Free energy of a sixteen-vertex model on the square lattice

Each edge of the infinite square lattice is empty (0) or carries a bond (1). A vertex has Boltzmann weight 2 with no bond or three bonds; 1 with two bonds in line; 3 with two bonds at a right angle; and is otherwise forbidden. Bound κ = lim Z^(1/N), where Z sums these weights on a rectangle of N vertices, with the outgoing edges free. The free energy per vertex is −kT ln κ.

Bounds are rounded outwards (lower ones down, upper ones up), and the gaps between them come from the printed numbers.

Let λₙ and μₙ be the growth factors of Z per row on an open strip and on a cylinder, with rows of n vertices. Building Z column by column instead uses a matrix S that is symmetric, because the weights are mirror symmetric. Rayleigh's principle for S, with half of a strip as trial vector, gives κ^(n−m) ≥ λₙ/λₘ for even m < n, and tr Sⁿ gives κⁿ ≤ μₙ for even n (Calkin–Wilf).

Each growth factor is the top eigenvalue of a transfer matrix T, in which a row stands for the n edges that lead to the next. Rows equivalent under spatial symmetry form one class. Entry (i, j) sums the weights of all rows of class j that can follow one of class i. Rows that are forbidden, or that nothing can follow, are left out.

With no vertices a row is one free edge, so λ₀ = 2.
Strip of 1, on 0, 1: T = [3 8; 8 5], so λ₁ = 4 + √65 ≈ 12.062.
Strip of 2, on 00, 01, 11: T = [5 22 34; 11 42 19; 34 38 13] has the characteristic factor x³ − 60x² − 1299x + 24154, so λ₂ ≈ 73.234.
Cylinder of 2, joined both ways round, on 00, 01, 11: T = [5 4 22; 2 24 12; 22 24 9] has the characteristic factor x³ − 38x² − 399x + 9936, so μ₂ ≈ 41.861.
Strip of 3, on 000, 001, 010, 011, 101, 111: T = [9 34 14 98 43 140; 17 57 49 165 28 83; 14 98 12 64 140 69; 49 165 32 89 83 51; 43 56 140 166 22 44; 140 166 69 102 44 33] maps (7, 8, 8, 9, 9, 10) to (3116, 3534, 3504, 3977, 4001, 4504), so 3504/8 ≤ λ₃ ≤ 4504/10. Numerically, λ₃ ≈ 443.56.
Cylinder of 3, on 000, 001, 011, 111: T = [9 6 93 62; 2 66 98 33; 31 98 80 20; 62 99 60 13] maps (8, 9, 10, 10) to (1676, 1920, 2130, 2117), so 1676/8 ≤ μ₃ ≤ 1920/9. Numerically, μ₃ ≈ 212.62.
Strip of 4, on 0000, 0001, 0010, 0011, 0101, 0110, 0111, 1001, 1011, 1111: T = [17 58 40 158 116 73 394 61 370 586; 29 87 137 222 219 197 708 46 229 337; 20 137 93 255 241 44 223 185 694 309; 79 222 255 620 230 87 378 101 409 219; 58 219 241 230 618 136 385 128 427 156; 73 394 88 174 272 32 152 586 618 205; 197 708 223 378 385 76 257 337 375 127; 61 92 370 202 256 586 674 40 124 205; 185 229 694 409 427 309 375 62 259 120; 586 674 618 438 312 205 254 205 240 85] maps (26, 29, 29, 33, 33, 33, 37, 33, 37, 42) to (69628, 78645, 78022, 88458, 88140, 88088, 99647, 88892, 99906, 112832), so 88088/33 ≤ λ₄ ≤ 78645/29. Numerically, λ₄ ≈ 2688.9.
Cylinder of 4, on 0000, 0001, 0011, 0101, 0111, 1111: T = [17 8 196 80 320 322; 2 146 220 104 463 174; 49 220 412 108 400 121; 40 208 216 342 428 72; 80 463 400 214 336 68; 322 696 484 144 272 49] maps (7, 8, 9, 9, 10, 12) to (9731, 10816, 12235, 12110, 13966, 16782), so 12110/9 ≤ μ₄ ≤ 16782/12. Numerically, μ₄ ≈ 1373.1.

Each eigenvalue lies between a Rayleigh quotient and the largest ratio (Tv)ᵢ/vᵢ of a positive vector (Collatz–Wielandt), and what follows uses those enclosures unrounded, or the exact values. The table skips some odd n, takes the best m, and gives the least gap so far in ln κ over the estimated entropy, Δ ≈ 0.967 per vertex.
n | m | κ ≥ | κ ≤ | gap/Δ | time
1 | 0 | 6.0311 | – | – | <0.01 s
2 | 0 | 6.0511 | 6.4701 | 6.9% | <0.01 s
3 | 2 | 6.0567 | – | 6.8% | <0.01 s
4 | 2 | 6.0593 | 6.0874 | 0.48% | <0.01 s
5 | 4 | 6.0601 | – | 0.46% | <0.01 s
6 | 4 | 6.0604 | 6.0630 | 0.044% | <0.01 s
8 | 6 | 6.06060 | 6.06085 | 0.0043% | <0.01 s
10 | 8 | 6.060621 | 6.060648 | 0.00046% | 0.01 s
12 | 10 | 6.0606239 | 6.0606269 | 5.1×10⁻⁵% | 0.05 s
14 | 12 | 6.06062423 | 6.06062457 | 5.8×10⁻⁶% | 0.2 s
16 | 14 | 6.060624272 | 6.060624313 | 7.0×10⁻⁷% | 0.9 s

Parity matters here: λ₂/λ₁ = 6.071 exceeds κ and μ₃^(1/3) = 5.969 is below κ. The trial vector may also weight the states 0, 1 along each side of the strip: (7, 8) lifts √(λ₂/λ₀) from 6.05119 to 6.06050, and (7, 8) lifts √(λ₄/λ₂) from 6.059391 to 6.060608.

Altogether 1.8018128099 ≤ ln κ ≤ 1.8018128168. With all weights raised to the powers 1 ∓ 0.0002, μ₁₆ gives κ ≤ 6.059612759 and κ ≤ 6.061636059. As ln κ is convex in that power, chords to κ ≥ 6.060624272 bound its slope, the mean log weight per vertex: 0.834565 ≤ ⟨ln w⟩ ≤ 0.834653. So the entropy has 0.967159 ≤ ln κ − ⟨ln w⟩ ≤ 0.967248.